Density-matrix bounds for cyclic CH₃BS as the C–S bond stretches, (8e, 7o)

The model geometry is Cs, with these bond lengths in Å: C–S 1.87; B–C 1.54; B–S 1.74; C–H1, C–H2 1.09; B–H3 1.19. Angles: H1–C–B 121°, H3–B–C 149°. Dihedrals: H1–C–B–S −102°, S–C–B–H3 180°. From there C–S is set to r = 1.7, 1.87, 2.1, 2.2, 2.4, 2.7 and 2.9 Å, with the other exactly given coordinates fixed. At each point H is the Coulomb Hamiltonian of 8 electrons in the 7 natural orbitals of a ¹A′ CASSCF/cc-pVDZ solution, with 11 inner orbitals (9 a′, 2 a″) kept full. This finite model is defined by its integrals in double precision, and its lower bounds say nothing about the continuum.

Orbitals at 1.87 Å (Cs labels; main atomic weights):
1 (a′): σ(C–S, B–S); S 3s 72%, B 2p 17%
2 (a″): mixed; S 3p 83%, B 2p 14%
3 (a′): σ(B–S); S 3p 69%, B 2p 17%
4 (a′): σ(C–S); S 3p 57%, C 2p 31%
5 (a′): σ*(C–S); C 2p 37%, S 3p 36%
6 (a″): mixed; B 2p 50%, S 3p 13%, non-valence 33%
7 (a′): σ*(B–S); S 3p 26%, B 2p 20%, S 3s 10%, non-valence 32%

E(r) is H's lowest singlet eigenvalue, in millihartree (mEh) from −461.817 hartree. The correlation energy will mean its depth below the restricted Hartree–Fock solution of H that is reached from Φ, the closed-shell determinant of these orbitals with most weight in that state. How do the lower bounds hold up along this path, and do MP2 or coupled cluster fall below them?

Energy bounds are rounded outwards (lower ones down, upper ones up), and MP2, CCSD and CCSD(T) energies towards E. The bounds' gaps, and the percentages that follow, come from the printed numbers.

⟨H⟩ is linear in the one- and two-electron density matrices (the moments), so its minimum under conditions that every state obeys is a lower bound, here certified in interval arithmetic. The minimizing moments are called the optimum. With annihilators a, occupations n = a†a and their total N, ⟨B†B⟩ ≥ 0 for any linear combination B of monomials aa (D), a†a† (Q) or a†a (G). For aaa (T1) or a†aa (T2), the three-electron terms cancel in ⟨B†B + BB†⟩ ≥ 0. The moments are spin-invariant, and obey the sum rules ⟨X(N − 8)⟩ = ⟨XS_z⟩ = 0 for X = 1 or a†a.

Full CI gives the trial state Ψ (¹A′), which is numerically exact, so the gaps below are the lower bounds' own slack.
r | natural occupations | weight of Φ | correlation energy | E ≤
1.7 Å | 2.00 1.98 1.97 1.97 0.03 0.03 0.02 | 0.96 | 60.7 | −46.811
1.87 Å | 2.00 1.97 1.97 1.96 0.04 0.03 0.02 | 0.95 | 64.3 | −64.180
2.1 Å | 2.00 1.97 1.97 1.93 0.07 0.03 0.02 | 0.94 | 71.3 | −57.747
2.2 Å | 2.00 1.97 1.97 1.90 0.10 0.03 0.02 | 0.92 | 75.1 | −50.074
2.4 Å | 2.00 1.97 1.97 1.83 0.17 0.03 0.02 | 0.89 | 85.2 | −30.913
2.7 Å | 2.00 1.98 1.97 1.49 0.52 0.03 0.02 | 0.72 | 119 | 0.987
2.9 Å | 2.00 1.98 1.98 1.07 0.93 0.03 0.02 | 0.52 | 158 | 16.317

Lower bounds, with each gap as a share of the correlation energy:
r | DQ | DQG | DQG+T1 | DQG+T1+T2
1.7 Å | −289 (399%) | −54.01 (12%) | −49.42 (4.3%) | −46.993 (0.30%)
1.87 Å | −323 (403%) | −70.90 (10%) | −66.87 (4.2%) | −64.383 (0.32%)
2.1 Å | −329 (380%) | −64.46 (9.4%) | −60.66 (4.1%) | −57.986 (0.34%)
2.2 Å | −325 (366%) | −56.97 (9.2%) | −53.12 (4.1%) | −50.330 (0.34%)
2.4 Å | −304 (321%) | −38.48 (8.9%) | −34.25 (3.9%) | −31.192 (0.33%)
2.7 Å | −246 (208%) | −7.96 (7.5%) | −2.35 (2.8%) | 0.715 (0.23%)
2.9 Å | −229 (155%) | 8.47 (5.0%) | 13.58 (1.7%) | 16.052 (0.17%)
mean seconds | 0.05 | 0.1 | 0.2 | 1.5

Next is the DQG optimum, uncertified. An eigenvalue is the least value of a condition's mean square over B with coefficients of norm 1 (– if above −10⁻⁵).
r | DQG gap | largest difference from Ψ's occupations | T1 eigenvalue | T2 eigenvalue | gap closed by T1
1.7 Å | 7.199 | 0.0060 | −0.0055 | −0.0096 | 64%
1.87 Å | 6.72 | 0.0053 | −0.0057 | −0.0094 | 60%
2.1 Å | 6.713 | 0.0071 | −0.0065 | −0.010 | 57%
2.2 Å | 6.896 | 0.0092 | −0.0067 | −0.010 | 56%
2.4 Å | 7.567 | 0.017 | −0.0069 | −0.010 | 56%
2.7 Å | 8.947 | 0.020 | −0.0090 | −0.010 | 63%
2.9 Å | 7.847 | 0.019 | −0.0086 | −0.011 | 65%

At 1.87 Å, Ψ has the leading weights |2222000⟩ 0.952, |2220200⟩ 0.012, |2022020⟩ 0.0051 (digits are occupations of that point's natural orbitals, in order). The DQG optimum violates T1, for example on orbitals 2 [mixed], 3 [σ(B–S)], 4 [σ(C–S)], 5 [σ*(C–S)] and 6 [mixed]. Take B₁ = a₆↑a₄↓a₃↑, B₂ = a₅↑a₄↓a₂↑ and B₃ = a₆↑a₂↓a₂↑ (braces are anticommutators).
rounded mean of | Ψ | DQG
{B₁†, B₁} = n₃↑n₄↓n₆↑ + (1−n₃↑)(1−n₄↓)(1−n₆↑) = 1 − n₃↑ − n₄↓ − n₆↑ + n₃↑n₄↓ + n₃↑n₆↑ + n₄↓n₆↑ | 0.0111 | 0.0100
{B₂†, B₂} = n₂↑n₄↓n₅↑ + (1−n₂↑)(1−n₄↓)(1−n₅↑) | 0.0083 | 0.0079
{B₃†, B₃} = n₂↑n₂↓n₆↑ + (1−n₂↑)(1−n₂↓)(1−n₆↑) | 0.0032 | 0.0012
{B₁†, B₂} = [n₄↓ + (1−n₄↓)]a†₃↑a†₆↑a₅↑a₂↑ = a†₃↑a†₆↑a₅↑a₂↑ | 0.0073 | 0.0093
{B₁†, B₃} = [n₆↑ + (1−n₆↑)]a†₃↑a†₄↓a₂↓a₂↑ = a†₃↑a†₄↓a₂↓a₂↑ | −0.0016 | −0.0032
{B₂†, B₃} = [n₂↑ + (1−n₂↑)]a†₄↓a†₅↑a₆↑a₂↓ = a†₄↓a†₅↑a₆↑a₂↓ | 0.0000 | −0.0001
For B = B₁ − B₂ + B₃, the last column gives ⟨B†B + BB†⟩ = 0.0100 + 0.0079 + 0.0012 − 2×0.0093 − 2×0.0032 + 2×0.0001 = −0.0057, against 0.0048 in Ψ. Alone, this 3×3 block gives E ≥ −70.79, closing 1.6% of the gap.

That optimum also violates T2, for example on orbitals 2 [mixed], 4 [σ(C–S)], 6 [mixed] and 7 [σ*(B–S)]. Take B₁ = a†₆↓a₇↓a₆↑ and B₂ = a†₄↑a₆↑a₂↑.
rounded mean of | Ψ | DQG
{B₁†, B₁} = n₆↑(1−n₆↓)n₇↓ + (1−n₆↑)n₆↓(1−n₇↓) = n₆↓ − n₆↑n₆↓ + n₆↑n₇↓ − n₆↓n₇↓ | 0.0068 | 0.0065
{B₂†, B₂} = n₂↑(1−n₄↑)n₆↑ + (1−n₂↑)n₄↑(1−n₆↑) | 0.0019 | 0.0001
{B₁†, B₂} = −[n₆↑ + (1−n₆↑)]a†₄↑a†₇↓a₆↓a₂↑ = −a†₄↑a†₇↓a₆↓a₂↑ | −0.0016 | −0.0037
In the last column the cross term's size exceeds the Cauchy–Schwarz limit √(0.0065×0.0001) = 0.0008. For B = B₁ + 2B₂, ⟨B†B + BB†⟩ = 0.0065 + 4×0.0001 − 4×0.0037 = −0.0079, against 0.0080 in Ψ. Alone, this 2×2 block gives E ≥ −70.84, closing 0.9% of the gap.

At 2.7 Å, where the DQG gap is largest in mEh, Ψ has the leading weights |2222000⟩ 0.723, |2220200⟩ 0.248, |2112011⟩ 0.0063. The DQG optimum violates T2, for example on orbitals 2 [mixed], 3 [σ(B–S)] and 6, 7 [partly outer]. Take B₁ = a†₆↓a₆↑a₃↑ and B₂ = a†₇↓a₆↑a₂↑.
rounded mean of | Ψ | DQG
{B₁†, B₁} = n₃↑n₆↑(1−n₆↓) + (1−n₃↑)(1−n₆↑)n₆↓ = n₆↓ + n₃↑n₆↑ − n₃↑n₆↓ − n₆↑n₆↓ | 0.0055 | 0.0040
{B₂†, B₂} = n₂↑n₆↑(1−n₇↓) + (1−n₂↑)(1−n₆↑)n₇↓ | 0.0034 | −0.0009
{B₁†, B₂} = −[n₆↑ + (1−n₆↑)]a†₃↑a†₇↓a₆↓a₂↑ = −a†₃↑a†₇↓a₆↓a₂↑ | −0.0030 | −0.0054
The last column's −0.0009 for B₂ is already impossible, and the cross term makes it worse. For B = B₁ + B₂, ⟨B†B + BB†⟩ = 0.0040 − 0.0009 − 2×0.0054 = −0.0077, against 0.0029 in Ψ. Alone, this 2×2 block gives E ≥ −7.38, closing 6.5% of the gap.

That optimum also violates T1, for example on orbitals 2 [mixed] and 6 [partly outer]. For B = a₆↑a₂↓a₂↑, {B†, B} = n₂↑n₂↓n₆↑ + (1−n₂↑)(1−n₂↓)(1−n₆↑) = 1 − n₂↑ − n₂↓ − n₆↑ + n₂↑n₂↓ + n₂↑n₆↑ + n₂↓n₆↑ has the mean 0.003 in Ψ, but −0.003 in that optimum. Alone, this inequality gives E ≥ −7.91, closing 0.6% of the gap.

At 2.9 Å, Ψ has the leading weights |2222000⟩ 0.520, |2220200⟩ 0.451, |2112011⟩ 0.0047. The DQG optimum violates T2, for example on orbitals 2, 6 [mixed]. For B = a†₆↓a₆↑a₂↑, {B†, B} = n₂↑n₆↑(1−n₆↓) + (1−n₂↑)(1−n₆↑)n₆↓ = n₆↓ + n₂↑n₆↑ − n₂↑n₆↓ − n₆↑n₆↓ has the mean 0.001 in Ψ, but −0.003 in that optimum. Alone, this inequality, the better of two tried, gives E ≥ 8.75, closing 3.6% of the gap.

MP2, CCSD (iterated from the CISD amplitudes) and CCSD(T) are floating-point values for the same H, on the restricted Hartree–Fock solution that Φ relaxes to. A value below a lower bound is marked with the first rung that shows it. Unmarked values lie above E.
r | HOMO–LUMO gap (hartree) | MP2 | CCSD | CCSD(T)
1.7 Å | 0.72 | −37.2 | −46.15 | −46.58
1.87 Å | 0.66 | −53.8 | −63.47 | −63.91
2.1 Å | 0.55 | −44.8 | −56.86 | −57.38
2.2 Å | 0.51 | −35.2 | −49.07 | −49.66
2.4 Å | 0.41 | −10.1 | −29.61 | −30.43
2.7 Å | 0.28 | 46.9 | 2.19 | 0.56 < DQG+T1+T2
2.9 Å | 0.21 | 98.4 | 19.6 | 0.8 < DQG
CCSD(T) is below this H's exact energy at 2.7 Å and 2.9 Å, at 2.9 Å by at least 16.052 − 0.8 = 15.252 mEh (9.7% of the correlation energy).

One point's lower bound and another's upper bound enclose E(2.9 Å) − E(1.87 Å), which the trial energies put at 80.497.
conditions | at least | at most | width over that
DQG | 8.47 − (−64.180) = 72.65 | 16.317 − (−70.90) = 87.217 | 18%
DQG+T1 | 13.58 − (−64.180) = 77.76 | 16.317 − (−66.87) = 83.187 | 6.7%
DQG+T1+T2 | 16.052 − (−64.180) = 80.232 | 16.317 − (−64.383) = 80.7 | 0.58%
DQG+T1 proves that 1.87 Å is the lowest of these points in this orbital space, whereas DQG cannot rule out 2.1 Å.